Bounds at every coupling for a quadratic-plus-quartic potential in three dimensions

A particle in three dimensions has H = −∇² + V with V = 4r² + gr⁴ (ħ²/2m = 1). E₀ is its lowest energy with angular momentum ℓ = 1. Enclose E₀ for every g > 0 between two values of a single function.

Bounds are rounded outwards (lower ones down, upper ones up). Percentage gaps come from the rounded numbers as printed.

Writing ψ = rYf(r), with Y a spherical harmonic, makes f a radial function in 5 dimensions, with ∇²f = f″ + 4f′/r and weight r⁴.

With s = √⟨r²⟩, the uncertainty principle puts the kinetic energy at or above 25/(4s²), and ⟨r⁴⟩ ≥ s⁴. So E₀ ≥ ε(g), the minimum of Φ(s) = gs⁴ + 4s² + 25/(4s²). Setting Φ′ = 0 gives
  g = 25/(8s⁶) − 2/s² and ε = 2s² + 75/(8s²)
which is the global minimum, as Φ(t) − ε = (t² − s²)²[25/(4s⁴) + gt²]/t².

The state f = e^(−ar²/2) with a = 5/(2s²) saturates the first inequality, but has ⟨r⁴⟩ = 35/(4a²) = 7s⁴/5. So ε(g) ≤ E₀ ≤ ε(7g/5), and as g → ∞ the ratio of the bounds tends to (7/5)^(1/3) ≈ 1.12. At g = 1/10, 1 and 10, Φ is least near s = 1.102, 1.009 and 0.7862, and at 7/5 times those couplings near 1.096, 0.9826 and 0.7500.

At three couplings, the last bounds on E₀ and their gap as a share of the kinetic energy are
g | lower | upper | numerical (uncertified) | kinetic energy (uncertified) | gap
1/10 | 10.151 | 10.210 | 10.209 | 5.21 | 1.1%
1 | 11.24 | 11.65 | 11.62 | 6.46 | 6.3%
10 | 16.40 | 17.80 | 17.69 | 11.0 | 13%